Bottom of the lowest band, from local energies, in a simple cubic lattice with space group Pn3̄m

A particle in the infinite continuum has H = −∇² + V, where

V = −0.1 C₁ + 0.4 C₂
C₁ = cos(x + y) − cos(x − y) + cyclic
C₂ = cos x cos y cos z

Lengths are in units of a/2π and energies of (2πħ/a)²/2m, for a cube of side a. Reciprocal vectors G = (h, j, l) have integer entries, and |G|² = h² + j² + l². Bound the least energy E₀, which is measured from V's mean. “+ cyclic” adds the two images, under x → y → z → x, of all the terms before it in its sum.

Bounds are rounded outwards (lower ones down, upper ones up). Percentages come from the printed numbers.

Term by term V ≥ −(0.1×6 + 0.4×1) = −1, and subdividing the cell proves V ≥ v = −0.401. To improve on E₀ ≥ −0.401, write H = (∇ + ∇S)†·(∇ + ∇S) + ε, with S real and periodic. Here ε = V + ∇²S − |∇S|² is the local energy of exp(−S). The first term is nonnegative and annihilates exp(−S), so min ε ≤ E₀ ≤ max ε (Barta).

Build S from C₁ and C₂. Each symmetrized wave C below has −∇²C = tC, so its coefficient in ∇Cᵢ·∇Cⱼ is that in CᵢCⱼ times (tᵢ + tⱼ − t)/2.

wave | t | size at most
C₁ | 2 | 6
C₂ | 3 | 1
C₃ = cos 2x + cos 2y + cos 2z | 4 | 3
C₄ = cos 2x sin y sin z + cyclic | 6 | 3
C₅ = cos(2x + 2y) + cos(2x − 2y) + cyclic | 8 | 6
C₆ = sin 2x sin 2y cos z + cyclic | 9 | 3
C₇ = cos 2x cos 2y cos 2z | 12 | 1

C₁² = 3 − 2 C₁ − 2 C₃ − 4 C₄ + (1/2) C₅, so |∇C₁|² = 6 − 2 C₁ + 4 C₄ − C₅
C₁C₂ = −(1/2) C₆, so ∇C₁·∇C₂ = C₆
C₂² = 1/8 + (1/8) C₃ + (1/16) C₅ + (1/8) C₇, so |∇C₂|² = 3/8 + (1/8) C₃ − (1/16) C₅ − (3/8) C₇

For S = s₁C₁ + s₂C₂, ε has mean −6 s₁² − 0.375 s₂², and its terms include C₁ times −0.1 − 2 s₁ + 2 s₁² and C₂ times 0.4 − 3 s₂.

The coefficients −0.05 and 2/15 would make ∇²S cancel V. Tuned for a term-by-term estimate, S = −0.048 C₁ + 0.13 C₂ gives
ε = −0.0201615 + 0.000608 C₁ + 0.01 C₂ − 0.0021125 C₃ − 0.009216 C₄ + 0.00336025 C₅ + 0.01248 C₆ + 0.0063375 C₇.
The waves add up to at most 0.11158 in size, so E₀ ≥ −0.1318.

Tuned for the true minimum, S = −0.044 C₁ + 0.13 C₂ gives
ε = −0.0179535 − 0.008128 C₁ + 0.01 C₂ − 0.0021125 C₃ − 0.007744 C₄ + 0.00299225 C₅ + 0.01144 C₆ + 0.0063375 C₇.
At (0, 0, π/2), ε ≈ −0.0324, and subdivision proves −0.0356 ≤ ε ≤ 0.073 everywhere.

Since min ε is concave in S, it can be maximized numerically, and then proved by subdivision. The listed waves join S in order of their terms' sizes in the last ε above. The shortfall is measured from the upper end of −0.0201782 ≤ E₀ ≤ −0.0201781, which Ritz's method and a Schur complement give in 823 fully symmetric functions (the ground state is positive, so it has that symmetry).

waves in S | rounded coefficients of C₁, C₂ | E₀ ≥ | relative shortfall | time
C₁ and C₂ | −0.044, 0.13 | −0.0349 | 73% | 0.6 s
+ C₄, C₆ | −0.043, 0.13 | −0.0331 | 64% | 0.4 s
+ C₃, C₅, C₇ | −0.047, 0.13 | −0.02101 | 4.1% | 0.4 s
+ 7 more from the previous row's ε | −0.047, 0.13 | −0.02029 | 0.55% | 0.6 s

Second-order perturbation theory gives −0.1²×3/2 − 0.4²×(1/8)/3 ≈ −0.02167, which is provably too low, by about 7.4% of |E₀|.

Scale V by λ, and compare the first row's bound and relative shortfall with those of the Schur complement on the 3 functions of least t, which lowers λV among the rest to a floor proved afresh for each λ. Barta's bounds use the unrounded coefficients.

λ | E₀ at most | floor of λV | rounded coefficients in S | Barta | Schur
1 | −0.0201781 | −0.401 | −0.044, 0.13 | −0.0349 (73%) | −0.0201820 (0.019%)
4 | −0.2611 | −1.61 | −0.12, 0.44 | −0.379 (45%) | −0.2633 (0.84%)
16 | −2.36 | −6.41 | −0.25, 1.2 | −2.93 (24%) | −4.22 (79%)

Barta's bound is the higher only at λ = 16.